A spin glass with unequal bonds on the honeycomb lattice, repeating every 18 sites

The infinite honeycomb lattice consists of the integer points (x, y) with x − y not divisible by 3, with metric R² = x² + xy + y². Spins σ = ±1 have H = −Σ J σσ′, with bonds on the pairs at R² = 1. The couplings have periods (3,3) and (−3,6). A cell's sites are a (1,0), b (0,1), c (2,1), d (0,2), e (1,2), f (3,2), g (−1,3), h (1,3), i (2,3), j (−1,4), k (0,4), l (2,4), m (−2,5), n (0,5), o (1,5), p (−1,6), q (1,6), r (0,7). Two letters name a bond, which may cross into the next cell. Unless listed, J = 1.

Sample 1: J = −1 on dg, gq, jk, kn; J = 2 on eh, fr, gj, np; J = −3 on ap; J = 3 on cp, cr, il, jm, no, oq.
Sample 2: J = −1 on de, dg, fi, fm, jm, kn, np; J = −2 on fr, qr; J = 2 on bl, cp, eh, il; J = −3 on ab; J = 3 on am, ap, gj, oq.
Sample 3: J = −1 on no, qr; J = −2 on ce; J = 2 on bd, cp, hk; J = −3 on il; J = 3 on ap, bl, de, fr, hi, jk, jm.
Sample 4: J = −1 on bl, de, np; J = −2 on eh; J = 2 on ab, am, ap, cr, hk; J = 3 on bd, fi, il, jk, no.

Bound each sample's ground-state energy per cell, E₀, over all configurations of the infinite lattice.

Per cell, E = −S + 2W, where S is the sum of the strengths |J|, and W is that sum over the broken (positive) terms. A loop with a negative product of J is frustrated: it must break a bond. If such loops are weighted so that those through each term add to at most its strength, their total weight is at most W. Those tried here repeat no letter, and loops must close in the infinite lattice.

Sample 1 has S = 45. Its shortest candidates have 6 terms (abdecp, amjknp, fmjgqr, hilonk), and the best weights give W ≥ 3.
The certificate puts weight 1 on amjknp, abdecp, fmjgqr. So E₀ ≥ −45 + 2·3 = −39.
Setting σ = +1 only on a, g, j, m breaks ab, fm, kn, so W = 3 and E₀ = −39. A ground state can break terms with spare strength only at zero density, and here these are ap, bl, cp, cr, dg, eh, fi, fr, gj, hi, hk, il, jm, lo, no, np, oq.

Sample 2 has S = 43. Its shortest candidates have 6 terms (ablifm, amjknp, bdgqol, hilonk), and the best weights give W ≥ 3.
The certificate puts weight 1 on amjknp, ablifm, bdgqol. So E₀ ≥ −43 + 2·3 = −37.
Setting σ = +1 only on b, d, f, m, p, r, and reversing all spins with each step of (−3,6), breaks bl, kn, so W = 3 and E₀ = −37. Strength is spare on ab, am, ap, ce, cp, cr, de, eh, fr, gj, hi, hk, il, no, oq, qr.

Sample 3 has S = 47. Its shortest candidates have 6 terms (abdecp, ablifm, cehifr, fmjgqr), and the best weights give W ≥ 3.
The certificate puts weight 1 on abdecp, cehifr, fmjgqr. So E₀ ≥ −47 + 2·3 = −41.
Setting σ = −1 only on b, d, e, g, l, o, q breaks ab, eh, gj, so W = 3 and E₀ = −41. Strength is spare on am, ap, bd, bl, cp, de, dg, fr, hi, hk, il, jk, jm, kn, lo, no, np, oq.

Sample 4 has S = 43. Its shortest candidates have 6 terms (abdecp, ablifm, amjknp, bdgqol, cehifr, cpnoqr), and the best weights give W ≥ 3.
The certificate puts weight 1 on amjknp, ablifm, cehifr. So E₀ ≥ −43 + 2·3 = −37.
Setting σ = −1 only on e breaks bl, ce, np, so W = 3 and E₀ = −37. Strength is spare on ab, ap, bd, cp, cr, de, dg, eh, fi, gj, gq, hk, il, jk, lo, no, oq, qr.

All this took 0.2 s.